Extended Bose–Hubbard model on the face-centred cubic lattice at filling 1/2

Each site of the infinite face-centred cubic lattice holds any number of bosons, n = b†b. A site has 12 neighbours.
H = −Σ_⟨ij⟩ K_ij + 3 Σ_⟨ij⟩ n_i n_j + Σ u_i, with K_ij = b_i†b_j + h.c. and u = 50n(n − 1).
Bound e, the lowest energy per site at mean density ⟨n⟩ = 1/2.

Bounds and percentage ranges are rounded outwards (lower ends down, upper ends up). Gaps and other percentages come from the printed numbers.

Anderson's bound writes H as a sum of overlapping cluster Hamiltonians h, each at least its lowest level. Single bonds need no chemical potential here. Each h conserves N = Σ n, so small N can be diagonalized (levels at or near the minimum are rounded down, to certified floors). For the tail of large N, h is bounded by a sum of one-site floors, since ±K_ij ≤ n_i + n_j, and n_i n_j ≥ 0.
A bond has h = −K₁₂ + 3n₁n₂ + (1/12)(u₁ + u₂). On |1, 1⟩, |2, 0⟩ (symmetrized) it is [3, −2; −2, 25/3]. For N = 0…2 the lowest levels are 0, −1.0001, 2.333. For whole n the floor is (25/6)n² − (31/6)n ≥ 8n − 29/3 on each end, so h ≥ 8N − 58/3, which is at least 4.6666 from N = 3 on. So e ≥ 6 × (−1.0001) ≥ −6.001.

For the star of bonds around a site, let h be 0.23u − 8.3n at the centre, plus the mean of 0.77u − 8.3n − 6K + 18n n_centre over its 12 neighbours. For N = 0…5 the lowest levels are 0, −8.676, −8.6799, −8.571, −8.411, −8.241, and none is below −8.672 from there to N = 16. For whole n the floor is 11.5n² − 25.8n ≥ 5n − 19.3 on the centre and (77/24)n² − 4.4n ≥ 5n − 743/120 on each of 12 tips, so h ≥ 5N − 93.6, which is at least −8.6 from N = 17 on. The stars add up to H with u replaced by u − 16.6n, so e ≥ 8.3 − 8.6799 ≥ −0.380.

Trial states bound e from above. The best Gutzwiller product of one-site states that was found has probabilities P(0), P(1), … ≈ 0.504, 0.492, 0.004, <0.001, … with |⟨b⟩| = 0.56. From its unrounded amplitudes, on-site energy 0.3809, neighbours' interaction 4.5 and hopping −3.7556 give e ≤ 1.126. Products of clusters of 2 sites, holding 1/12 of the bonds, give 1.092. Those of 3 sites, holding 1/6 of the bonds, give 1.060. Those of 4 sites, holding 1/4 of the bonds, give 1.027.

In the table, a cluster's bonds first have equal weights within a class, each with its share of its ends. Then each u, n, K_ij and n_i n_j gets its own weight. The chemical potential is optimized for every entry. Sectors up to the listed N are certified one by one, on symmetric states, which hold the lowest level by Perron–Frobenius. A 4-clique is four mutually bonded sites, and also counts as two triangles on one bond. Gaps from the reweighted bounds to 1.027 are relative to T = 3.75, the size of the hopping energy in the cluster product.
clusters | sites | N ≤ | states in the largest sector | e ≥ (equal) | e ≥ (reweighted) | gap | seconds
bonds | 2 | 24 | 13 | −6.001 | −6.001 | 187% | 0.05
triangles | 3 | 5 | 5 | −1.495 | −1.495 | 67% | 0.03
4-cliques | 4 | 6 | 9 | −1.454 | −1.454 | 66% | 0.03
two triangles on one bond | 4, 4, 4 | 6 | 30 | −1.607 | −1.454 | 66% | 0.2
stars | 13 | 22 | 4224 | −0.382 | −0.374 | 37% | 4

For the stars, leaving the weights of n or of u unoptimized gives −0.374 or −0.382. With all weights free, also making equivalent sites agree on every P(n) up to n = 4 adds nothing visible. At the reweighted optimum (−0.374) the 13-site cluster has N = 1 and 12 with weights 0.50 and 0.50 (other N have weight under 0.01), and P(n) ≈ 0.500, 0.500, <0.001, … on a site of degree 12, against 0.504, 0.492, 0.004, <0.001, … in the cluster product. Thus −0.374 ≤ e ≤ 1.027, and the Gutzwiller bound is too high by 2.6% to 40% of T.

With the hopping scaled by s, using reweighted stars:
s | e ≥ | Gutzwiller e ≤ | its largest |⟨b⟩|
1/4 | −0.023 | 3.001 | 0
1/2 | −0.092 | 2.908 | 0.53
3/4 | −0.208 | 2.041 | 0.55
5/4 | −0.632 | 0.164 | 0.57
3/2 | −1.679 | −0.844 | 0.59
2 | −3.944 | −2.985 | 0.61
As e is concave in s, the true hopping energy at s = 1 is at least (−3.944 − 1.027)/1 = −4.971.